Weighted Anderson clusters for the spin-½ Heisenberg chain of linked triangles

Each cell n ∈ ℤ has spins aₙ, bₙ and cₙ of length ½ (ħ = 1), and

H = Σₙ [aₙ·bₙ + bₙ·cₙ + aₙ·cₙ − cₙ·aₙ₊₁].

Bound the ground-state energy per cell, e, by sharing each coupling among its copies in a finite cluster, equally and then optimally.

Gaps come from the printed, rounded bounds.

If the translates of K add up to H, then e is at least K's lowest level. All bounds are verified and rounded outwards. On the consecutive sites a₁, b₁, c₁, a₂ (written a₁…a₂), equal shares give

K = a₁·b₁ + b₁·c₁ + a₁·c₁ − c₁·a₂.

For total spin 0, with a₁ + b₁ of length 0 or 1, the matrix is [[0, 0], [0, −1]]. The sectors of K begin at −1 for total spin 0 (2 multiplets), −1 for 1 (3) and 0.5 for 2 (1). So e ≥ −1.

On a₁…a₃, equal shares give

K = (1/2) (a₁·b₁ + a₂·b₂ + b₁·c₁ + b₂·c₂ + a₁·c₁ + a₂·c₂) − (1/2) (c₁·a₂ + c₂·a₃).

The sectors of K begin at −1 for total spin ½ (14 multiplets), −0.948 for 3/2 (14), −0.25 for 5/2 (6) and 0.5 for 7/2 (1). So e ≥ −1.

The lowest multiplet has ⟨a₁·b₁⟩ = −0.75 and ⟨a₂·b₂⟩ = −0.25; ⟨b₁·c₁⟩ = 0.00 and ⟨b₂·c₂⟩ = −0.25; ⟨a₁·c₁⟩ = 0.00 and ⟨a₂·c₂⟩ = −0.25. To first order, moving part of a positive coupling to a copy with a higher mean raises the level, though the joint optimum need not follow this for every copy. Optimizing and rounding gives

K = 0.22 a₁·b₁ + 0.78 a₂·b₂ + 0.26 b₁·c₁ + 0.74 b₂·c₂ + 0.26 a₁·c₁ + 0.74 a₂·c₂ − 0.64 c₁·a₂ − 0.36 c₂·a₃.

The sectors of K begin at −0.9831 for total spin ½, −0.945 for 3/2, −0.583 for 5/2 and 0.5 for 7/2. So e ≥ −0.984. This cluster's −0.982 in the table below uses the shares before rounding.

Matrix-product states of bond dimension χ give e ≤ −0.911 (χ = 2), −0.950 (χ = 4), −0.9574 (χ = 8), −0.9590 (χ = 16), −0.9595 (χ = 32) and −0.95959 (χ = 48). For 13 of the 30 clusters tried, picked by their results, the table has the lower bound with equal shares, that level's total spin, and the bound with optimized shares. A gap is the distance to −0.95959 as a fraction of |e| ≈ 0.95959.

cluster | spins | states | equal shares | total spin | gap | optimized | gap | time
a₁…a₂ | 4 | 16 | −1 | degenerate | 4.2% | −1 | 4.2% | 0.01 s
c₁…a₃ | 5 | 32 | −1 | ½ | 4.2% | −1 | 4.2% | 0.01 s
a₁…c₂ | 6 | 64 | −1 | degenerate | 4.2% | −1 | 4.2% | 0.03 s
a₁…a₃ | 7 | 128 | −1 | ½ | 4.2% | −0.982 | 2.3% | 0.04 s
c₁…a₄ | 8 | 256 | −0.987 | 0 | 2.9% | −0.981 | 2.2% | 0.07 s
a₁…c₃ | 9 | 512 | −1 | ½ | 4.2% | −0.973 | 1.4% | 0.06 s
a₁…a₄ | 10 | 1024 | −0.989 | 0 | 3.1% | −0.971 | 1.2% | 0.2 s
b₁…b₄ | 10 | 1024 | −1.319 | 0 | 37% | −0.978 | 1.9% | 0.3 s
c₁…c₄ | 10 | 1024 | −0.989 | 0 | 3.1% | −0.971 | 1.2% | 0.2 s
c₁…a₅ | 11 | 2048 | −0.977 | ½ | 1.8% | −0.9687 | 0.95% | 0.1 s
b₁…a₅ | 12 | 4096 | −1.150 | 1 | 20% | −0.9687 | 0.95% | 0.9 s
a₁…a₅ | 13 | 8192 | −0.979 | ½ | 2.0% | −0.9666 | 0.73% | 0.8 s
c₁…a₆ | 14 | 16384 | −0.975 | 0 | 1.6% | −0.9657 | 0.64% | 4 s

So −0.9657 ≤ e ≤ −0.95959. The lower bound comes from the row c₁…a₆, whose shares are listed below. Optimized, a₁…c₃ already beats the −0.975 of 14 spins with equal shares. The cluster b₁…b₄, which cuts a₁·b₁, a₁·c₁ on the left and b₄·c₄, a₄·c₄ on the right, leaves an optimized gap of 0.01841, which is 1.6 times the 0.01141 of a₁…a₄, which cuts c₀·a₁ on the left and a₄·b₄, a₄·c₄ on the right. On c₁…a₅ optimizing gains 0.0083. With the rest kept equal, reweighting aₙ·bₙ, bₙ·cₙ and aₙ·cₙ alone recovers 37% of the unrounded gain; cₙ·aₙ₊₁ alone, 33% (separate gains need not add up).

On c₁…a₆, the rounded shares below, listed from left to right, prove e ≥ −0.9657. At the optimum, some state of the lowest level gives all copies of a term one mean. The means are uncertified.

term | copies' means at equal shares | new shares | common mean at the optimum | trial state
aₙ·bₙ | −0.38, −0.23, −0.47, −0.11 | 0.148, 0.339, 0.346, 0.167 | −0.318 | −0.331
bₙ·cₙ | −0.11, −0.47, −0.23, −0.38 | 0.165, 0.344, 0.342, 0.149 | −0.318 | −0.331
aₙ·cₙ | −0.25, −0.04, −0.04, −0.25 | 0.155, 0.343, 0.345, 0.157 | −0.103 | −0.074
cₙ·aₙ₊₁ | 0.25, 0.23, 0.20, 0.23, 0.25 | −0.058, −0.254, −0.373, −0.256, −0.059 | 0.227 | 0.223

Periodic rings have the uncertified energies per cell −0.9613 for 3 cells (inside [−0.9657, −0.95959]), −0.9673 for 4 (below) and −0.9599 for 5 (inside).

With coupling J on cₙ·aₙ₊₁, the cluster a₁…a₃ has these rounded best shares. The upper bounds use χ ≤ 16.

J | equal-share bound | shares of aₙ·bₙ | bₙ·cₙ | aₙ·cₙ | cₙ·aₙ₊₁ | e ≥ | e ≤
−0.25 | −0.8125 | 0.23, 0.77 | 0.245, 0.755 | 0.245, 0.755 | −0.16, −0.09 | −0.8071 | −0.7988
−0.5 | −0.875 | 0.225, 0.775 | 0.25, 0.75 | 0.25, 0.75 | −0.315, −0.185 | −0.865 | −0.850
−1.5 | −1.125 | 0.22, 0.78 | 0.28, 0.72 | 0.28, 0.72 | −0.94, −0.56 | −1.103 | −1.072
−2 | −1.25 | 0.22, 0.78 | 0.28, 0.72 | 0.28, 0.72 | −1.26, −0.74 | −1.225 | −1.188